Nine spin-polarized electrons on Haldane's sphere at 2l = 15 with softened Coulomb repulsion

N = 9 spin-polarized electrons share the 16 orbitals of one Landau level on a sphere, a finite shell with l = 15/2. That is one flux quantum below the value 2l = (5/3) N + 1 of Jain's ν = 3/5 state. With n_m the number of pairs of angular momentum 2l − m (m odd), and Haldane's pseudopotentials V_m as coefficients,
H = 0.4123 n₁ + 0.2931 n₃ + 0.2443 n₅ + 0.2181 n₇ + 0.2024 n₉ + 0.1928 n₁₁ + 0.1874 n₁₃ + 0.1852 n₁₅.
These are the rounded values for 1/√(r² + 1) (in units of e²/εℓ) in the n = 0 Landau level, with r the chord in magnetic lengths ℓ and radius √(15/2). There is no neutralizing background. Bound the ground-state energy E.

Bounds are rounded outwards (lower ones down, upper ones up), and the certificate's constant down. Gaps come from the printed numbers.

The 8 numbers n_m ≥ 0 sum to 36. Spread evenly over the pair states they give 10.083, the mean energy of all 11,440 states. The occupations 0111110000011110 of the L_z orbitals give E ≤ 9.757. An unrestricted determinant (0.4 s) gives E ≤ 9.714. The best vector in 468 occupation states (30 ms) gives E ≤ 9.616. Gaps to the best upper bound are given as shares of the 0.467 gained below that mean.

Minimizing ⟨H⟩ over mean n_m, under conditions that every state obeys, bounds E from below. The rank-k density multipole has the square G_k = 9 + 2 Σ R_k(m) n_m ≥ 0, where the 6j symbol in R_k(m) = 16(−1)^m{15/2 15/2 15−m; 15/2 15/2 k} makes it a polynomial in x = (15 − m)(16 − m)/127.5 − 1: R₁ = x, R₂ = (255 x² + 2 x − 85)/168. The seven holes form h_m = n_m − (1/8) w_m ≥ 0 pairs in a channel of w_m states, so n₁ ≥ 29/8, n₃ ≥ 25/8, n₅ ≥ 21/8 and so on.
With G₁ alone, the minimum 8.854 has n₃ ≈ 1.22 and n₅ ≈ 34.78, where R₁ ≈ 0.224, −0.137 and G₁ = 0. Dually, with rounded multipliers, every V_m ≥ 0.2628 + 0.1353 R₁, and Σ R_k n_m ≥ −4.5, so E ≥ 36·0.2628 − 4.5·0.1353 ≥ 8.851.
With G₁ and G₂ alone, the minimum 9.310 has n₃ ≈ 20.15, n₅ ≈ 7.94 and n₁₅ ≈ 7.91, where R₂ ≈ −0.427, −0.479, 1.000 and G₁ = G₂ = 0. Dually, again with rounded multipliers, every V_m ≥ 0.2793 + 0.1301 R₁ + 0.0359 R₂, so E ≥ 36·0.2793 − 4.5·0.1660 ≥ 9.307.
With G₁, …, G₃ alone, the minimum 9.459 has n₁ ≈ 2.09, n₃ ≈ 19.41, n₉ ≈ 11.79 and n₁₁ ≈ 2.71, where R₃ ≈ −0.282, −0.334, 0.268, −0.221 and G₁ = G₂ = G₃ = 0.
With G₁, …, G₈ alone, the minimum 9.473 has n₁ ≈ 2.59, n₃ ≈ 17.24, n₅ ≈ 2.59, n₇ ≈ 1.11, n₉ ≈ 7.66 and n₁₁ ≈ 4.81, where R₈ ≈ −0.075, −0.372, 0.304, −0.324, 0.317, −0.156 and G₁ = G₂ = G₃ = G₇ = G₈ = 0.
Each row gives the bound, and the multipole that its minimum violates most, both from unrounded n_m.
conditions | E ≥ | gap | worst multipole | time
G_k, k ≤ 1 | 8.854 | 163% | G₂ = −25 | <1 ms
G_k, k ≤ 2 | 9.310 | 66% | G₉ = −19 | <1 ms
G_k, k ≤ 3 | 9.459 | 34% | G₇ = −5.9 | <1 ms
G_k, k ≤ 4 | 9.459 | 34% | G₇ = −5.9 | <1 ms
G_k, k ≤ 5 | 9.459 | 34% | G₇ = −5.9 | <1 ms
G_k, k ≤ 6 | 9.459 | 34% | G₇ = −5.9 | <1 ms
G_k, k ≤ 8 | 9.473 | 31% | G₉ = −3.0 | 1 ms
G_k, k ≤ 10 | 9.488 | 27% | all ≥ 0 | 1 ms
all G_k, holes | 9.503 | 24% | all ≥ 0 | 3 ms
Onsager's choice, subtracting the potential's own multipole expansion, gives 9.312 (gap 65%).

A rounded certificate for the full linear program subtracts
0.07131 G₁ + 0.02561 G₂ + 0.00514 G₃ + 0.00013 G₁₁ + 0.02932 h₁ + 0.00041 h₇ + 0.00056 h₁₅
from H, leaving the constant −0.81249 and pair energies ≥ 0.28656. So E ≥ 36·0.28656 − 0.81249 ≥ 9.503. The best trial state's excess of 0.113 over that sits, by unrounded values, in h₁ (43%), G₂ (29%), G₃ (17%) and G₁ (9%), with the other 2% in smaller terms.

For cubic O, O†O + OO† has no three-body part, so it constrains the n_m too. Its positivity for O = a†a†a† (T1: 18 blocks up to 3×3, 30 ms) gives 9.523 (gap 20%). Adding O = a†a†a (T2: 22 blocks up to 8×8, 40 ms) gives 9.565 (gap 11%). In all, 9.565 ≤ E ≤ 9.616, with the lower bound from the run with T2, whose own certificate isn't printed.

The mean n_m at each optimum, and the structure factor from all the unrounded n_m (uncertified):
m | x | spread evenly | linear program | + T1, T2 | best trial
1 | 0.65 | 8.70 | 3.63 | 4.58 | 5.28
3 | 0.22 | 7.50 | 12.81 | 11.35 | 10.00
5 | −0.14 | 6.30 | 8.04 | 6.83 | 7.14
7 | −0.44 | 5.10 | 2.13 | 4.20 | 4.85
9 | −0.67 | 3.90 | 2.31 | 3.76 | 3.67
11 | −0.84 | 2.70 | 5.72 | 3.09 | 2.77
13 | −0.95 | 1.50 | 1.24 | 1.83 | 1.85
15 | −1.00 | 0.30 | 0.13 | 0.37 | 0.43
G_k/9 for k = 1, …, 12, linear program: 0, 0, 0, 1.43, 1.70, 0.29, 0.82, 0.20, 0.02, 0.28, 0, 0.68.
+ T1, T2: 0.00, 0.08, 0.28, 1.17, 1.20, 0.75, 0.47, 0.29, 0.22, 0.26, 0.38, 0.50.
Best trial: 0.02, 0.14, 0.40, 1.08, 0.92, 0.74, 0.49, 0.38, 0.31, 0.32, 0.37, 0.44.

Adding ⟨H⟩ ≤ 9.616 and extremizing each quantity proves that every ground state has 4.53 ≤ ⟨n₁⟩ ≤ 5.76, 8.15 ≤ ⟨n₃⟩ ≤ 12.15, 4.68 ≤ ⟨G₄⟩ ≤ 14.09 and G₁ ≤ 0.634. As L(L + 1) = 63.75 G₁, its angular momentum is L ≤ 11/2, out of a possible 63/2.